Bound states of a waveguide link with two leads

· · ← A · · ·
· · · B · · ·
C D · E · F →
G H I J K L ·
M N O P · Q ·
R · · · · · ·

A to R are unit squares. Each arrow continues its row or column to infinity. With hard walls, bound the eigenvalues λₙ of −∇² below the continuum.

Bounds are rounded outwards (lower ones down, upper ones up). Gaps and binding energies come from the printed numbers.

The leads are 1 wide, so the continuum's edge is π² = 9.869604. Cutting off the leads and separating these pieces, with Neumann conditions on all sides that aren't entirely wall, can only lower any level that lies below the edge:

piece | size | hard on | levels/π²
A | 1×1 | right, top | (1/2)² + (1/2)² = 1/2; too high: (1/2)² + (3/2)² = 5/2
BE | 1×2 | left, right | too high: 1 + 0 = 1
CDGHMN | 2×3 | left, top | (1/4)² + (1/6)² = 13/144; (1/4)² + (1/2)² = 5/16; (3/4)² + (1/6)² = 85/144; (1/4)² + (5/6)² = 109/144; (3/4)² + (1/2)² = 13/16; too high: (3/4)² + (5/6)² = 181/144
F | 1×1 | left, top | (1/2)² + (1/2)² = 1/2; too high: (1/2)² + (3/2)² = 5/2
IO | 1×2 | bottom, top | 0 + (1/2)² = 1/4; too high: 0 + 1 = 1
JP | 1×2 | bottom | 0 + (1/4)² = 1/16; 0 + (3/4)² = 9/16; too high: 1 + (1/4)² = 17/16
K | 1×1 | bottom, top | too high: 0 + 1 = 1
L | 1×1 | right | (1/2)² + 0 = 1/4; too high: (1/2)² + 1 = 5/4
Q, R | 1×1 | left, right, bottom | too high: 1 + (1/2)² = 5/4

With eleven values below 1, at most eleven levels lie there. Hard walls around CDGHMN (2×3, with 13/36 and 25/36) and IJOP (2×2, with 1/2) prove at least three.

Cut each lead off. A hard wall at the cut raises the levels. A Robin wall with the coefficient κ = √(t − ε), where t is that lead's threshold, can only lower any level that lies below the energy ε. With ε at the edge, finite elements (Lehmann–Goerisch from below, Ritz from above) bracket the count:

lead kept, in widths | Robin levels ≥ | hard levels ≤ | count | time
0 | 2.479, 3.973, 6.019, 6.918, 7.224, 8.230, 9.038, 10.23 | 2.480, 3.974, 6.021, 6.948, 8.084, 9.091, 10.71 | 6 to 7 | 0.4 s
1/2 | 2.479, 3.973, 6.020, 6.941, 7.632, 8.860, 9.094, 10.17 | 2.480, 3.974, 6.021, 6.945, 7.799, 9.051, 9.802, 10.89 | 7 | 0.5 s
3/2 | 2.479, 3.973, 6.020, 6.942, 7.709, 8.991, 9.200, 10.04 | 2.480, 3.974, 6.021, 6.944, 7.719, 9.016, 9.323, 10.55 | 7 | 0.7 s

Putting ε at each level gives the lower bounds below, and trial tails that decay at the rate κ give the upper ones. Binding is the edge minus the upper bound.

n | κ | lower | upper | binding/edge | gap/binding
1 | 2.718 | 2.47994 | 2.47996 | 74.9% | 0.00027%
2 | 2.427 | 3.97342 | 3.97345 | 59.7% | 0.00051%
3 | 1.961 | 6.02059 | 6.02065 | 39.0% | 0.0016%
4 | 1.71 | 6.94290 | 6.94313 | 29.7% | 0.0079%
5 | 1.467 | 7.71390 | 7.71417 | 21.8% | 0.013%
6 | 0.9297 | 9.00475 | 9.00492 | 8.76% | 0.020%
7 | 0.7866 | 9.25039 | 9.25067 | 6.27% | 0.045%

So exactly seven levels lie below the edge. The maps give the trial probabilities in percent (uncertified), with the sign of ψ, or ± where both signs matter.

n = 1, with under 1% in the leads:
 ·  ·  · <1  ·  ·
 ·  ·  · <1  ·  ·
 3  4  · <1  · <1
12 30 13  3 <1 <1
 6 16 11  2  · <1
<1  ·  ·  ·  ·  ·

n = 2, with under 1% in the leads:
  ·   ·   ·  <1   ·   ·
  ·   ·   ·  <1   ·   ·
 −4  −4   ·  +1   ·  <1
−11  −8 +17 +21  +1  <1
 −3  ±2 +16 +12   ·  <1
 <1   ·   ·   ·   ·   ·

n = 3, with under 1% in the leads:
  ·   ·   ·  <1   ·   ·
  ·   ·   ·  <1   ·   ·
−17 −15   ·  −1   ·  <1
 −9 ±10  ±2 −12  −1  <1
 +6 +18  +5  −3   ·  <1
 +1   ·   ·   ·   ·   ·

n = 4, with under 1% in the leads:
  ·   ·   ·  <1   ·   ·
  ·   ·   ·  <1   ·   ·
 −1  −4   ·  +2   ·  <1
 +8 ±10  −8 +17  +4  +2
+26  ±7  −6  +3   ·  <1
 +2   ·   ·   ·   ·   ·

n = 5, with 4% in the leads:
  ·   ·   ·  <1   ·   ·
  ·   ·   ·  <1   ·   ·
 <1  <1   ·  <1   · +20
 −1  +1  ±1  ±1 +11 +53
 −1  <1  <1  −1   ·  +6
 <1   ·   ·   ·   ·   ·

n = 6, with 6% in the leads:
  ·   ·   · +10   ·   ·
  ·   ·   ·  +8   ·   ·
 −3  ±1   · +10   ·  −1
 −4 +10  ±3 +14  +3  −1
 −3  ±1 −13  −9   ·  <1
 <1   ·   ·   ·   ·   ·

n = 7, with 25% in the leads:
  ·   ·   · +37   ·   ·
  ·   ·   · +14   ·   ·
 +1  <1   ·  ±1   ·  +1
 +1  −4  ±1  −5  −2  <1
 +1  <1  +5  +2   ·  <1
 <1   ·   ·   ·   ·   ·